Temple and Schur bounds for Cu₅ as a cubane with a dangling site

All 5 sites are Cu²⁺ (s = 1/2). H = Σ J Sᵢ·Sⱼ over 7 bonds (model values, cm⁻¹):
J = 120 on 1–4
J = 100 on 1–3, 2–3, 2–4, 3–4
J = 70 on 1–2
J = −10 on 4–5
Bound E(S), the lowest energy of total spin S, and find the ground state's spin.

Bounds are rounded outwards (lower ones down, upper ones up), and the squared elements w and the terms of Schur's sum are rounded up. Errors and differences come from the printed numbers.

With S(…) summing spins, H is H₀ = 70 S₁·S₂ + 100 S(1,2)·S₄ + 100 S(1,2,4)·S₃ plus V = 20 S₁·S₄ − 10 S₄·S₅. If S(1,2), S(1,2,4) and S(1,2,3,4) have spins a, b and c, H₀ has Kambe's levels ε = −15 a(a+1) + 50 c(c+1) − 127.5. Piece by piece,
  20 S₁·S₄ ≥ −20×(1/2)×(1/2 + 1) = −15
  −10 S₄·S₅ ≥ −10×(1/2)×(1/2) = −2.5
So V ≥ −15 − 2.5 = −17.5.

By Weyl, a sector's nth level is at least its nth ε − 17.5; ρ is this bound for n = 2. Its first Kambe state has ⟨H⟩ = η ≥ E, where each bond of V adds J × projection factors × the dot product of the groups it joins. V's squared elements w to other states follow from 6j symbols, and only nonzero ones are listed. Temple gives E ≥ η − Σw/(ρ − η) if η < ρ. The Schur complement gives E ≥ L if L < ρ and Σ w/(ε − 17.5 − L) ≤ η − L.

S = 1/2, 5 multiplets: (a, b, c) = (1, 1/2, 0) at ε = −157.5, (0, 1/2, 0) at −127.5, (1, 1/2, 1) at −57.5, (1, 3/2, 1) at −57.5, …
  η = −157.5 + 20×(1/2)×(−1) + 0 = −167.5, and ρ = −145.
  To (0, 1/2, 0) at −127.5: w = 20²×3/16 = 75
  To (1, 1/2, 1) at −57.5: w = 10²×1/48 < 2.084
  To (1, 3/2, 1) at −57.5: w = 10²×1/6 < 16.67
  Temple: E ≥ −167.5 − 93.754/22.5 ≥ −171.67.
  Schur: L = −170.63 works, as 75/25.63 + 2.084/95.63 + 16.67/95.63 ≤ 2.927 + 0.022 + 0.175 = 3.124 ≤ 3.13.

S = 3/2, 4 multiplets: (a, b, c) = (1, 1/2, 1) at ε = −57.5, (1, 3/2, 1) at −57.5, (0, 1/2, 1) at −27.5, (1, 3/2, 2) at 142.5.
  η = −57.5 + 20×(1/2)×(−1) − 10×(−1/6)×(1/2) = −200/3, between −66.667 and −66.666. The lowest ε is degenerate, so Weyl's E ≥ −75 stands.

Diagonalization certifies −169.44823 ≤ E(1/2) ≤ −169.44822. Errors from that upper end, relative to η − E ≈ −167.5 + 169.44822 = 1.94822, with Schur and Ritz keeping the lowest Kambe states exactly:
  Weyl: ≥ −175 (285%)
  Temple: ≥ −171.67 (114%)
  1 state: ≥ −170.63 (61%), ≤ −167.5 (100%)
  2 states: ≥ −169.491 (2.2%), ≤ −169.29 (8.1%)
  4 states: ≥ −169.44895 (0.037%), ≤ −169.4442 (0.21%)
Second-order perturbation theory, −167.5 − 75/30 − 2.084/100 − 16.67/100 ≈ −170.19, is too low by 38% of η − E.

For other spins Weyl gives E(5/2) ≥ 125 from (1, 3/2, 2). So S = 1/2 is lowest, by between −75 + 169.44822 = 94.44822 and −66.666 + 169.44823 = 102.78223 cm⁻¹.